The dipole moment μ_z of indole from density matrices under an energy cap

Indole, C₈H₇N, has the SMILES c1ccc2[nH]ccc2c1, whose order numbers its heavy atoms. It is held planar, with these (y, z) in Å: C1 (−0.72, −2.09), C2 (0.69, −2.09), C3 (1.41, −0.90), C4 (0.69, 0.29), N5 (1.12, 1.60), C6 (0.02, 2.45), C7 (−1.13, 1.70), C8 (−0.73, 0.32), C9 (−1.43, −0.90). Hydrogens lie on the outer bisectors, with C–H = 1.09 Å and N–H = 1.01 Å. Ĥ is the Coulomb Hamiltonian of 8 of its 10 valence π electrons (54 electrons in all are frozen) in 8 orbitals: π₂² π₃² π₄² π₅² of Hartree–Fock (RHF) in 6-31G, and the 4 virtual π combinations closest to the STO-3G space. Its rounded integrals define a finite-basis problem, not the continuum one. Energies are in mEh, with totals counted from E(RHF) = −361.334 Eh. The Fock levels are π₂ −461 (22% on C1), π₃ −382 (27% on C7), π₄ −299 (29% on C1), π₅ −279, π₆ 209, π₇ 261, π₈ 337 (32% on C7) and π₉ 481 (21% on C8). Percentages are uncertified weights of orbitals on atoms and, below, of vectors in excitations i → a of the RHF determinant (only the largest are listed).

ψ is the lowest of 1764 ¹A′ states (in Cs), and A is the dipole moment μ_z, Σqz over all charges q, about the centre of nuclear charge (in D). Operators are projected on these states. Enclose ⟨A⟩ in ψ by semidefinite programs over the 1108 elements of the one- and two-electron density matrices, given the electron number N, the spin S and an upper bound U on the energy. Bounds are rounded outwards. Widths are taken from the printed bounds; other table entries, intermediate steps and diagnostics use unrounded values.

The one-electron matrix of A has the rounded eigenvalues −10.8, −7.9, −3.5, −1.2, 3.9, 4.6, 10, 10.3, and the frozen electrons add −3.3. Filling the unrounded ones from either end with 4 pairs gives A₋ = −51 ≤ A ≤ A₊ = 55. Shell by shell, RHF gives −3.254 (frozen electrons) + 2×3.388 (π₂) − 2×1.881 (π₃) + 2×2.304 (π₄) − 2×1.489 (π₅) ≈ 1.39. Every state has ⟨O†O⟩ ≥ 0 for O ~ aa (D), a†a† (Q) and a†a (G), and ⟨O†O + OO†⟩ ≥ 0 for aaa (T1). For O ~ a†a that keep its spin and spatial symmetry, the eigenstate ψ also obeys 28 Brillouin equations ⟨[Ĥ, O]⟩ = 0 (B) and, being the lowest, stability, ⟨[O†, [Ĥ, O]]⟩ ≥ 0 (St). So ⟨A⟩ lies between the extremes of A over all density matrices that pass these tests and have ⟨Ĥ⟩ ≤ U; no gap is needed. With U = −79.59, from full CI, verified dual solutions give these intervals, whose widths are in units of 0.195, the distance from RHF's 1.390 to the uncertified true 1.195:
conditions | largest block | seconds | energy ≥ | ⟨A⟩ | width
D and occupations ≤ 2 | 36 | 1.5 | −1846 | [−43, 49] | 470
DQ | 36 | 1.7 | −662 | [−11, 15] | 130
DQG | 64 | 5.0 | −99 | [−2.0, 4.7] | 34
DQG + B | 64 | 3.5 | −99 | [−0.1, 2.7] | 14
DQG + T1 | 168 | 12 | −84.6 | [−0.5, 3.0] | 18
DQG + T1 + B | 168 | 10 | −84.6 | [0.6, 1.9] | 6.7

B removes 58% of the DQG width. It cannot raise the energy bound, since the relaxed set is closed under orbital rotations. T1 takes the distance from that bound to U from 19.41 to 5.01, for which a square-root law predicts a width of 6.7×√(5.01/19.41) ≈ 3.4; it is 3.5. Keeping occupations between 0 and 2, DQG + B gives [−0.7, 3.5] without D, [−0.6, 3.3] without Q and [−9, 14] without G.

On states of this N and S, with the squares O†O sorted by O's spin, the DQG certificates read, with rounded multipliers, A + 2.0 ⪰ 0.0872(U − Ĥ) + squares, whose mean in ψ includes 49% from singlet G, 24% from triplet G and 13% from singlet D; and 4.7 − A ⪰ 0.0909(U − Ĥ) + squares, whose mean in ψ includes 50% from singlet G, 22% from triplet G and 12% from singlet Q. DQG's extreme one-electron density matrices (uncertified) differ most in:
element | of A | at the minimum | in ψ | at the maximum
π₅–π₆ | 3.7 | −0.151 | −0.009 | 0.162
π₄–π₆ | 2.8 | −0.130 | −0.008 | 0.105
π₅–π₇ | 2.6 | −0.095 | 0.002 | 0.106
π₄–π₇ | 2.9 | −0.102 | −0.010 | 0.096
The minimum has |⟨[Ĥ, O]⟩| = 150 for the rotation of π₅ into π₆, and a violated doublet T1 condition, led by a(π₃) a(π₃) a(π₉). The maximum has |⟨[Ĥ, O]⟩| = 160 for the rotation of π₅ into π₆, and a violated doublet T1 condition, led by a(π₄) a(π₅) a(π₈).

Looser caps give these intervals, beside the extremes over genuine states under the same cap:
cap U | all ¹A′ states (uncertified) | DQG | DQG + B | DQG + B + St
none | – | [−51, 55] | [−49, 54] | [−22, 27]
0 (RHF) | [−6, 8] | [−7, 10] | [−2.6, 5.4] | [−2.6, 5.4]
−73.7 (CISD) | [−0.6, 3.0] | [−2.5, 5.2] | [−0.3, 3.0] | [−0.3, 3.0]
−79.59 (full CI) | [1.12, 1.27] | [−2.0, 4.7] | [−0.1, 2.7] | [−0.1, 2.7]

Under the RHF cap, DQG + B gives a narrower interval than perfect knowledge of which density matrices belong to states would. With no cap, B and St leave 46% of DQG's interval, and B alone 97%. Every interval contains the RHF value, 1.39, so the direction of the correlation shift is not decided. ⟨A⟩ is positive, as DQG + T1 + B is the first to prove.